BC₄²⁸⁺ as a centred square: a lower bound from the local energy of a combination of Slater functions

An electron moves around these fixed nuclei, with positions (x, y, z) in bohr:
  1: charge 5 at (0, 0, 0)
  2: charge 6 at (0.24, 0, 0)
  3: charge 6 at (0, 0.24, 0)
  4: charge 6 at (−0.24, 0, 0)
  5: charge 6 at (0, −0.24, 0)
E is the ground-state energy. In atomic units, without the constant repulsion between the nuclei, H = −∇²/2 + V, where V is the sum over the nuclei of −(charge)/(distance from the nucleus). Write Δ for ∇².
A variational calculation with many Gaussians gives E ≈ −106.39 (computed). The task is to prove a lower bound without a basis set.

Terms that are alike share a coefficient, and are written as sums:
  Σ is over all the nuclei
  Σ_A is over nucleus 1
  Σ_B is over nuclei 2, 3, 4 and 5
  Σ_K is over the pairs (1, 2), (1, 3), (1, 4) and (1, 5), 0.24 apart
  Σ_L is over the pairs (2, 3), (2, 5), (3, 4) and (4, 5), 0.34 apart
  Σ_T is over the triples (1, 2, 3), (1, 2, 5), (1, 3, 4) and (1, 4, 5)
Inside a sum, a, b and d are the electron's distances from the first, second and third nucleus. So |∇a| = 1 and Δa = 2/a, and c = ∇a·∇b is the cosine of the angle between the directions to the two nuclei. Also r² = x² + y² + z².

For a positive function P, which may have cusps but no kink across a surface, the local energy of φ = P is
  W = Hφ/φ = V − ΔP/(2P).
For any state ψ, integration by parts gives ⟨ψ|H − W|ψ⟩ = ∫|∇ψ − ψ∇φ/φ|²/2 ≥ 0, so E ≥ inf W (Barta's inequality). If P is a linear combination of fixed functions, W ≥ a given bound is one linear constraint on the coefficients for each point, so the best bound comes from linear programs, and needs no integrals. Only a few constraints are active. Adding a multiple of f to P changes W at the rate ((V − W)f − Δf/2)/P. The sum of these rates, weighted by the active constraints' Lagrange multipliers, is the rate at which the best bound starts to change, so it gives the coefficient's sign. The exception is an f that outgrows P far away, as a negative coefficient would then make P negative. Limits are for ε → 0⁺. Where W diverges, the constraint is that its leading coefficient is not negative, and the rates are those of that coefficient. The rates use the printed coefficients. Multipliers and optimized values are only computed. The multipliers add up to 1, apart from those where W diverges, and negligible ones are left out. “Proved” means that P > 0 and W ≥ the bound were verified for all configurations by interval arithmetic on boxes, with 1/r as a coordinate far away, and with each pole bounded through its coefficient. Proved bounds are rounded down, and the gaps and their percentages come from the bounds and E as printed.

Far away, W tends to −k²/2 if P falls off as exp(−kr), so the bound can only approach E if k ≤ √(−2E) ≈ 14.6. Start with equal orbitals on all the nuclei, P = Σ(exp(−13a)). At a nucleus, W has a pole with coefficient 13/P minus the charge. For one nucleus of each kind:
  nucleus 1: P ≈ 1.177, coefficient 6.045
  nucleus 2: P ≈ 1.070, coefficient 6.150
No pole is negative, and E ≥ −144 is proved, which leaves a gap of 38 to the computed E. W is lowest at (0.1, 0.1, 0), 0.14 from nucleus 1, which is constraint (1).

Each new term comes from a scan of simple ones, with exponents and constants sized from the variational calculation. Every candidate in turn is added, with all the coefficients roughly optimized, and is set aside if that fails or makes them very large. One of the rest is picked by how close its bound comes to the computed E, with a penalty for a long formula. The other candidates shown are sampled afterwards, favouring those that gain, but leaving out any that beat it or nearly tie. Pairs of the candidates shown are tried too, though some may be skipped. A pair is kept only if it looks clearly better than those tried that include the term picked and have no tiny coefficient. The search also tries dropping a term that it added earlier. These tries are reported only when they are adopted.

Round 1. About 70 candidates are tried for a term βf, including these:
  f = Σ_L(b exp(−13a) + a exp(−13b)), Δf = Σ_L((2/b − 26b/a + 169b − 26c) exp(−13a) + (2/a − 26a/b + 169a − 26c) exp(−13b)). It outgrows P far away, so β ≥ 0.
  f = Σ_L(ab exp(−10a − 10b)), Δf = Σ_L((2a/b + 2b/a − 20a(2 + c) − 20b(2 + c) + 2c + 200ab(1 + c)) exp(−10a − 10b)).
  f = Σ_K(exp(−6.5a − 6.5b)), Δf = Σ_K((−13/a − 13/b + 84.5(1 + c)) exp(−6.5a − 6.5b)).
  f = Σ_K(exp(−10a − 10b)), Δf = Σ_K((−20/a − 20/b + 200 + 200c) exp(−10a − 10b)).
  f = exp(−13√(0.1 + r²)), Δf = (169r²/(0.1 + r²) + 13r²/((0.1 + r²)√(0.1 + r²)) − 39/√(0.1 + r²)) exp(−13√(0.1 + r²)).
With all the coefficients optimized again:
  f | rate at (1) | best β | bound
  Σ_L(b exp(−13a) + a exp(−13b)) | −11 | no gain (meaning under about 1% of what is left to gain)
  Σ_L(ab exp(−10a − 10b)) | 0.24 | 190 | −126
  Σ_K(exp(−6.5a − 6.5b)) | 33 | 23 | −118
  Σ_K(exp(−10a − 10b)) | 8.0 | 0.70 | −140
  exp(−13√(0.1 + r²)) | 1.2 | 61 | −123
Keep Σ_K(exp(−6.5a − 6.5b)), so that P = Σ(exp(−13a)) + β Σ_K(exp(−6.5a − 6.5b)).
With β = 20, E ≥ −118.6 is proved, which leaves a gap of 12.

Round 2. About 70 candidates are tried for a term γf, including these:
  f = Σ_K(exp(−13a − 6.5b)), Δf = Σ_K((−26/a − 13/b + 211.25 + 169c) exp(−13a − 6.5b)).
  f = Σ_T((a + b + d) exp(−4.4a − 4.4b − 4.4d)).
  f = Σ_A(a² exp(−40a)), Δf = Σ_A((6 − 240a + 1600a²) exp(−40a)).
  f = Σ_K((a + b) exp(−6.5a − 6.5b)), Δf = Σ_K((2/a − 13(a + b)/a + 2/b − 13(a + b)/b − 26(1 + c) + 84.5(1 + c)(a + b)) exp(−6.5a − 6.5b)). It outgrows P far away, so γ ≥ 0.
  f = Σ_B(a² exp(−20a)), Δf = Σ_B((6 − 120a + 400a²) exp(−20a)).
With all the coefficients optimized again:
  f | best γ | bound
  Σ_K(exp(−13a − 6.5b)) | −5.2 | −115.3
  Σ_T((a + b + d) exp(−4.4a − 4.4b − 4.4d)) | 11 | −110.3
  Σ_A(a² exp(−40a)) | −2100 | −117.3
  Σ_K((a + b) exp(−6.5a − 6.5b)) | 12 | −111.1
  Σ_B(a² exp(−20a)) | no gain
Keep Σ_T((a + b + d) exp(−4.4a − 4.4b − 4.4d)), so that P = Σ(exp(−13a)) + β Σ_K(exp(−6.5a − 6.5b)) + γ Σ_T((a + b + d) exp(−4.4a − 4.4b − 4.4d)).
With γ = 11 and β = 6, E ≥ −110.4 is proved, which leaves a gap of 4.0.
At the optimum, the active constraints are:
  (1) (0.12, 0.12, 0), 0.17 from nuclei 1, 2 and 3: multiplier 0.82
  (2) (0.23, 0.05, 0), 0.051 from nucleus 2: multiplier 0.18

Round 3. About 70 candidates are tried for a term δf, including these:
  f = Σ_K((a − b) exp(−13a)), Δf = Σ_K((2/a − 2/b − 52 + 26b/a + 169a − 169b + 26c) exp(−13a)).
  f = Σ_A(exp(−13a)/(0.2 + a)), Δf = Σ_A((−26/(a(0.2 + a)) + 169/(0.2 + a) − 2/(a(0.2 + a)²) + 26/(0.2 + a)² + 2/(0.2 + a)³) exp(−13a)).
  f = Σ_K(exp(−13a − 6.5b)).
  f = Σ_A(exp(−13a)/(0.5 + a)), Δf = Σ_A((−26/(a(0.5 + a)) + 169/(0.5 + a) − 2/(a(0.5 + a)²) + 26/(0.5 + a)² + 2/(0.5 + a)³) exp(−13a)).
With all the coefficients optimized again:
  f | rates at (1), (2) | weighted sum | best δ | bound
  Σ_K((a − b) exp(−13a)) | 1.1, 0.91 | 1.1 | 0.39 | −109.8
  Σ_A(exp(−13a)/(0.2 + a)) | −4.8, −4.7 | −4.8 | −0.11 | −109.7
  Σ_K(exp(−13a − 6.5b)) | −0.85, −0.77 | −0.84 | −1.3 | −109.2
  Σ_A(exp(−13a)/(0.5 + a)) | −2.0, −2.6 | −2.1 | −0.17 | −109.9
Keep Σ_K(exp(−13a − 6.5b)), so that P = Σ(exp(−13a)) + β Σ_K(exp(−6.5a − 6.5b)) + γ Σ_T((a + b + d) exp(−4.4a − 4.4b − 4.4d)) + δ Σ_K(exp(−13a − 6.5b)).
With δ = −1.3, γ = 10.6 and β = 6.6, E ≥ −109.3 is proved, which leaves a gap of 2.9.
At the optimum, the active constraints are:
  (1) (0.13, 0.13, 0), 0.17 from nuclei 2 and 3: multiplier 0.83
  (2) (0.25, 0.05, 0), 0.051 from nucleus 2: multiplier 0.11
  (3) (0, 0, 0.07), 0.070 from nucleus 1: multiplier 0.06
  (4) (ε, 0, 0), on nucleus 1: the coefficient of 1/ε in W, multiplier 1

Round 4. So far k = 13. Try other values in P = Σ(exp(−ka)) + β Σ_K(exp(−0.5ka − 0.5kb)) + γ Σ_T((a + b + d) exp(−ka/3 − kb/3 − kd/3)) + δ Σ_K(exp(−ka − 0.5kb)), with k/3 rounded up to two digits, optimizing the coefficients for each:
  k = 10: −111.91
  k = 11: −110.48
  k = 12: −110.13
  k = 13: −109.23
  k = 14: −108.61
Keep k = 14, so that P = Σ(exp(−14a)) + β Σ_K(exp(−7a − 7b)) + γ Σ_T((a + b + d) exp(−4.7a − 4.7b − 4.7d)) + δ Σ_K(exp(−14a − 7b)).
With δ = −1.4, γ = 15 and β = 5.6, E ≥ −108.7 is proved, which leaves a gap of 2.3.
At the optimum, the active constraints are:
  (1) (0, 0, 0.09), 0.090 from nucleus 1: multiplier 0.97
  (2) (0, 0.34, 0), 0.10 from nucleus 3: multiplier 0.03
  (3) (ε, 0, 0), on nucleus 1: the coefficient of 1/ε in W, multiplier 0.58

Round 5. About 70 candidates are tried for a term ηf, including these:
  f = Σ_L(exp(−10a − 10b)), Δf = Σ_L((−20/a − 20/b + 200 + 200c) exp(−10a − 10b)).
  f = Σ_L(exp(−20a − 20b)), Δf = Σ_L((−40/a − 40/b + 800 + 800c) exp(−20a − 20b)).
  f = Σ_L((a² − b²) exp(−20a) + (b² − a²) exp(−20b)), Δf = Σ_L((−120a + 40b²/a + 400a² − 400b² + 80bc) exp(−20a) + (40a²/b − 120b − 400a² + 80ac + 400b²) exp(−20b)).
  f = Σ_L((a − b)² exp(−7a − 7b)), Δf = Σ_L((4(a − b)/a − 14(a − b)²/a − 4(a − b)/b − 14(a − b)²/b + 4(1 − c) + 98(1 + c)(a − b)²) exp(−7a − 7b)).
  f = Σ_K(exp(−2.8a − 11.2b)), Δf = Σ_K((−5.6/a − 22.4/b + 7.84(17 + 8c)) exp(−2.8a − 11.2b)).
  f = Σ_B(a² exp(−14a)), Δf = Σ_B((6 − 84a + 196a²) exp(−14a)). It outgrows P far away, so η ≥ 0.
  f = Σ_K(ab exp(−10a − 10b)), Δf = Σ_K((2a/b + 2b/a − 20a(2 + c) − 20b(2 + c) + 2c + 200ab(1 + c)) exp(−10a − 10b)).
With all the coefficients optimized again:
  f | best η | bound
  Σ_L(exp(−10a − 10b)) | −0.25 | −108.55
  Σ_L(exp(−20a − 20b)) | no gain
  Σ_L((a² − b²) exp(−20a) + (b² − a²) exp(−20b)) | no gain
  Σ_L((a − b)² exp(−7a − 7b)) | −12 | −107.87
  Σ_K(exp(−2.8a − 11.2b)) | −0.20 | −108.36
  Σ_B(a² exp(−14a)) | no gain
  Σ_K(ab exp(−10a − 10b)) | 54 | −108.25
Keep Σ_L((a − b)² exp(−7a − 7b)), so that P = Σ(exp(−14a)) + β Σ_K(exp(−7a − 7b)) + γ Σ_T((a + b + d) exp(−4.7a − 4.7b − 4.7d)) + δ Σ_K(exp(−14a − 7b)) + η Σ_L((a − b)² exp(−7a − 7b)).
With η = −12.4, δ = −1.37, γ = 8 and β = 3.23, E ≥ −107.88 is proved, which leaves a gap of 1.5.
At the optimum, the active constraints are:
  (1) (0.2, 0.09, 0), 0.098 from nucleus 2: multiplier 0.57
  (2) (0, 0, 0.11), 0.11 from nucleus 1: multiplier 0.16
  (3) (0.28, 0, 0.12), 0.13 from nucleus 2: multiplier 0.12
  (4) (0.03, 0.03, 0), 0.042 from nucleus 1: multiplier 0.1
  (5) (0.09, 0.09, 0), 0.13 from nucleus 1: multiplier 0.05

Round 6. About 70 candidates are tried for a term ζf, including these:
  f = Σ_B(exp(−20a)), Δf = Σ_B((400 − 40/a) exp(−20a)).
  f = Σ_K((a² − b²) exp(−20a)), Δf = Σ_K((−120a + 40b²/a + 400a² − 400b² + 80bc) exp(−20a)).
  f = Σ_L((a² − b²) exp(−40a) + (b² − a²) exp(−40b)), Δf = Σ_L((−240a + 80b²/a + 1600a² − 1600b² + 160bc) exp(−40a) + (80a²/b − 240b − 1600a² + 160ac + 1600b²) exp(−40b)).
  f = Σ_L(ab exp(−7a − 7b)), Δf = Σ_L((2a/b + 2b/a − 14a(2 + c) − 14b(2 + c) + 2c + 98ab(1 + c)) exp(−7a − 7b)). It outgrows P far away, so ζ ≥ 0.
  f = Σ_B(exp(−40a)), Δf = Σ_B((1600 − 80/a) exp(−40a)).
With all the coefficients optimized again:
  f | rates at (1), (2), (3), (4), (5) | weighted sum | best ζ | bound
  Σ_B(exp(−20a)) | −3.2, −1.5, −4.8, −2.5, −3.4 | −3.1 | −0.22 | −107.51
  Σ_K((a² − b²) exp(−20a)) | 0.27, 0.57, 0.099, −4.7, 0.63 | −0.18 | no gain
  Σ_L((a² − b²) exp(−40a) + (b² − a²) exp(−40b)) | 1.3, 0.0017, 1.1, 0.0074, 0.070 | 0.88 | 0.35 | −107.68
  Σ_L(ab exp(−7a − 7b)) | −0.036, −0.0064, 0.11, −0.18, −0.0062 | −0.027 | no gain
  Σ_B(exp(−40a)) | −5.7, −0.034, −4.4, −0.098, −0.50 | −3.8 | −0.080 | −107.68
Keep Σ_B(exp(−20a)), so that P = Σ(exp(−14a)) + β Σ_K(exp(−7a − 7b)) + γ Σ_T((a + b + d) exp(−4.7a − 4.7b − 4.7d)) + δ Σ_K(exp(−14a − 7b)) + η Σ_L((a − b)² exp(−7a − 7b)) + ζ Σ_B(exp(−20a)).
With ζ = −0.2, η = −14, δ = −1.4, γ = 6.6 and β = 2.9, E ≥ −107.55 is proved, which leaves a gap of 1.2.
At the optimum, the active constraints are:
  (1) (0, 0, 0.15), 0.15 from nucleus 1: multiplier 0.61
  (2) (0.04, 0.04, 0), 0.057 from nucleus 1: multiplier 0.24
  (3) (0.21, 0.055, 0), 0.063 from nucleus 2: multiplier 0.15

Round 7. About 60 candidates are tried for a term κf, including these:
  f = Σ_K(b exp(−14a)), Δf = Σ_K((2/b − 28b/a + 196b − 28c) exp(−14a)). It outgrows P far away, so κ ≥ 0.
  f = Σ_L(b² exp(−14a) + a² exp(−14b)), Δf = Σ_L((6 − 28b²/a + 196b² − 56bc) exp(−14a) + (6 − 28a²/b + 196a² − 56ac) exp(−14b)). It outgrows P far away, so κ ≥ 0.
  f = exp(−14√(0.03 + r²)), Δf = (196r²/(0.03 + r²) + 14r²/((0.03 + r²)√(0.03 + r²)) − 42/√(0.03 + r²)) exp(−14√(0.03 + r²)).
  f = Σ_L(exp(−14b)/(0.5 + a) + exp(−14a)/(0.5 + b)), Δf = Σ_L((−28/(a(0.5 + b)) + 196/(0.5 + b) − 2/(b(0.5 + b)²) + 28c/(0.5 + b)² + 2/(0.5 + b)³) exp(−14a) + (−28/(b(0.5 + a)) + 196/(0.5 + a) − 2/(a(0.5 + a)²) + 28c/(0.5 + a)² + 2/(0.5 + a)³) exp(−14b)).
  f = Σ_K(exp(−10a − 10b)).
  f = exp(−14√(0.1 + r²)), Δf = (196r²/(0.1 + r²) + 14r²/((0.1 + r²)√(0.1 + r²)) − 42/√(0.1 + r²)) exp(−14√(0.1 + r²)).
  f = Σ_K(exp(−2.8a − 11.2b)).
With all the coefficients optimized again:
  f | rates at (1), (2), (3) | weighted sum | best κ | bound
  Σ_K(b exp(−14a)) | −0.16, 9.3, −3.6 | 1.6 | 0.45 | −107.21
  Σ_L(b² exp(−14a) + a² exp(−14b)) | −0.64, −1.2, 0.81 | −0.56 | no gain
  exp(−14√(0.03 + r²)) | 0.80, 0.57, −0.90 | 0.49 | 0.71 | −107.27
  Σ_L(exp(−14b)/(0.5 + a) + exp(−14a)/(0.5 + b)) | −9.1, −17, 46 | −2.7 | −0.064 | −107.37
  Σ_K(exp(−10a − 10b)) | −2.5, 4.2, 1.7 | −0.26 | −0.70 | −107.35
  exp(−14√(0.1 + r²)) | 0.16, −0.084, −0.15 | 0.055 | 9.1 | −107.06
  Σ_K(exp(−2.8a − 11.2b)) | −3.0, −4.0, 11 | −1.1 | −0.16 | −107.34
Keep exp(−14√(0.1 + r²)), so that P = Σ(exp(−14a)) + β Σ_K(exp(−7a − 7b)) + γ Σ_T((a + b + d) exp(−4.7a − 4.7b − 4.7d)) + δ Σ_K(exp(−14a − 7b)) + η Σ_L((a − b)² exp(−7a − 7b)) + ζ Σ_B(exp(−20a)) + κ exp(−14√(0.1 + r²)).
With κ = 9, ζ = −0.295, η = −11.9, δ = −1.4, γ = 4.56 and β = 2.68, E ≥ −107.08 is proved, which leaves a gap of 0.69.

So far, P = Σ(exp(−14a)) + 2.68 Σ_K(exp(−7a − 7b)) + 4.56 Σ_T((a + b + d) exp(−4.7a − 4.7b − 4.7d)) − 1.4 Σ_K(exp(−14a − 7b)) − 11.9 Σ_L((a − b)² exp(−7a − 7b)) − 0.295 Σ_B(exp(−20a)) + 9 exp(−14√(0.1 + r²))
gives E ≥ −107.08. The gap is 0.65% of the binding energy, −E.

The search went further. Those steps are left out, as each gained little or was not proved, but they did lead to a better bound. The best one proved is E ≥ −107.01, which leaves a gap of 0.62, and comes from
  P = Σ(exp(−14a)) + 2.65 Σ_K(exp(−7a − 7b)) + 3.8 Σ_T((a + b + d) exp(−4.7a − 4.7b − 4.7d)) − 1.4 Σ_K(exp(−14a − 7b)) − 11.8 Σ_L((a − b)² exp(−7a − 7b)) − 0.297 Σ_B(exp(−20a)) + 13.6 exp(−14√(0.1 + r²)) + 5 Σ_B(a² exp(−20a)).